The monomer–dimer gas on a three-dimensional net with coordination 3, 4 and 5

The infinite net has sites A, B, C and D in each cell (r₁,r₂,r₃). The bonds are A–B, A–B(−1,0,0), A–C, A–D(0,−1,0), B–B(0,0,1), B–C, C–D, C–D(1,0,0) and their translates, where a bare letter means cell 0. Dimers cover bonds, no two sharing a site, with activity z = 1. Bound the pressure p = lim (ln Z)/N per site.

Bounds are rounded outwards (lower ones down, upper ones up). Gaps and percentages come from the printed numbers.

By Heilmann–Lieb the matching polynomial's roots are real, with squares x ≤ 4(5 − 1) = 16. So p is the mean of g(x) = ½ ln(1 + x), whose derivatives alternate in sign. By Godsil, ⟨xᵏ⟩ counts closed walks of length 2k on the tree of self-avoiding paths.

From A, the paths of 1, 2, … steps number 4, 13, 40, 120, 353, and the closed walks of 2, 4, … steps 4, 4² + 2×4 + 3 + 2 = 29, 4³ + 2×4×13 + 2×4² + 3² + 2² + 40 = 253, then 2424 and 24589.
From B, the paths of 1, 2, … steps number 5, 17, 49, 140, 416, and the closed walks of 2, 4, … steps 5, 5² + 3×3 + 2×4 = 42, 5³ + 2×5×17 + 3×3² + 2×4² + 49 = 403, then 4115 and 43612.
From C, the paths of 1, 2, … steps number 4, 11, 34, 112, 331, and the closed walks of 2, 4, … steps 4, 4² + 3 + 4 + 2×2 = 27, 4³ + 2×4×11 + 3² + 4² + 2×2² + 34 = 219, then 1976 and 19129.
From D, the paths of 1, 2, … steps number 3, 9, 29, 90, 284, and the closed walks of 2, 4, … steps 3, 3² + 3×3 = 18, 3³ + 2×3×9 + 3×3² + 29 = 137, then 1185 and 11126.
With one ring of 3 bonds per cell, the mean first departs from that on the tree of all non-reversing paths at k = 3: 509/2 − 6×1/4 = 253.

For k = 0, 1, …, the moments mₖ = ⟨xᵏ⟩ begin 1, 4, 29, 253, 2425, 24614, 259577, 5625369/2. The means of (16 − x)xᵏ begin 12, 35, 211, 1623, 14186, 134247.

A Gauss, Radau or Lobatto rule replaces the spectrum by a few weighted nodes with the same moments up to order K, fixing none, one or both ends of x's range as nodes. The others are the roots of a polynomial that is orthogonal under the weight which vanishes at those ends. The rule integrates a Hermite interpolant of g, whose remainder has one sign, so rules with a node at 0 give lower bounds and the others upper bounds.
K = 1: Lobatto gives (3/4) g(0) + (1/4) g(16), so p ≥ 0.354.
   Gauss gives g(4), so p ≤ 0.805.
K = 2: Radau gives (13/29) g(0) + (16/29) g(29/4), so p ≥ 0.582.
   Radau gives (144/157) g(35/12) + (13/157) g(16) ≈ 0.6261 + 0.1173, so p ≤ 0.744.
K = 3: Lobatto gives 0.3871 g(0) + 0.58223 g(211/35) + (171/5584) g(16) ≈ 0 + 0.568 + 0.043, so p ≥ 0.611.
   Gauss, from the roots of 13x² − 137x + 171, gives 0.6660242 g(1.446804) + 0.33397579 g(9.0916576) ≈ 0.2979735 + 0.3860274, so p ≤ 0.685.
K = 4: Radau, from the roots of 171x² − 2363x + 6316, gives 0.2886 g(0) + 0.4949 g(3.622) + 0.21648 g(10.196) ≈ 0 + 0.379 + 0.261, so p ≥ 0.640.
   Radau, from the roots of 1307x² − 12091x + 12284, gives 0.6039 g(1.162) + 0.38425 g(8.089) + 0.011882 g(16) ≈ 0.233 + 0.424 + 0.017, so p ≤ 0.674.
K = 5: Lobatto, from the roots of 12284x² − 154057x + 359117, gives 0.2627 g(0) + 0.4716 g(3.095) + 0.2611 g(9.447) + 0.004612 g(16) ≈ 0 + 0.332 + 0.306 + 0.007, so p ≥ 0.645.
   Gauss, from the roots of 1823x³ − 31020x² + 128757x − 76667, gives 0.4759 g(0.7127) + 0.3741 g(5.424) + 0.1500 g(10.88) ≈ 0.128 + 0.348 + 0.186, so p ≤ 0.662.
K = 6: Radau, from the roots of 76667x³ − 1541085x² + 8683418x − 11960523, gives 0.2108 g(0) + 0.390276 g(2.04264) + 0.28733 g(6.7595) + 0.11157 g(11.299) ≈ 0 + 0.21714 + 0.29436 + 0.13999, so p ≥ 0.6514.
   Radau, from the roots of 1509333x³ − 23874835x² + 89878742x − 46484437, gives 0.44326 g(0.61320) + 0.371785 g(4.85064) + 0.18323 g(10.354) + 0.001725 g(16) ≈ 0.105988 + 0.328389 + 0.222585 + 0.002444, so p ≤ 0.6595.

Gaps are relative to the last row's midpoint, p ≈ 0.655, and some odd K are skipped.
K | p ≥ | p ≤ | gap/p
6 | 0.6514 | 0.6595 | 1.2%
7 | 0.6525 | 0.6567 | 0.64%
8 | 0.6540 | 0.6561 | 0.32%
10 | 0.65466 | 0.65522 | 0.085%
12 | 0.65483 | 0.65500 | 0.026%
14 | 0.654884 | 0.654929 | 0.0069%
15 | 0.654889 | 0.654914 | 0.0038%
These rules and 15 exact moments took 3 s. The Mayer series begins 2 − 29/4 + 253/6 − 2425/8 ≈ −266.2, with growing terms. At K = 8, knowing only x ≤ 32 gives p ≤ 0.6564, and having no ceiling p ≤ 0.6567, which multiply the gap by 1.1 and 1.3.

The covered share of the sites is ρ = ⟨zx/(1 + zx)⟩. Its derivatives in x alternate too, and the rules without the top node are Padé approximants. These are the first few.
ρ ≤ 4z/(1 + 4z) = 0.8000
ρ ≥ 16z/(4 + 29z) ≥ 0.4848
ρ ≤ (52z + 171z²)/(13 + 137z + 171z²) ≤ 0.6948
ρ ≥ (684z + 4493z²)/(171 + 2363z + 6316z²) ≥ 0.5849
ρ ≤ (7292z + 71213z² + 76667z³)/(1823 + 31020z + 128757z² + 76667z³) ≤ 0.6513
K = 15 gives 0.62848 ≤ ρ ≤ 0.62870. The Bethe approximation, which ignores rings, gives p ≈ 0.6560, and that lies 0.17% of p above the upper bound.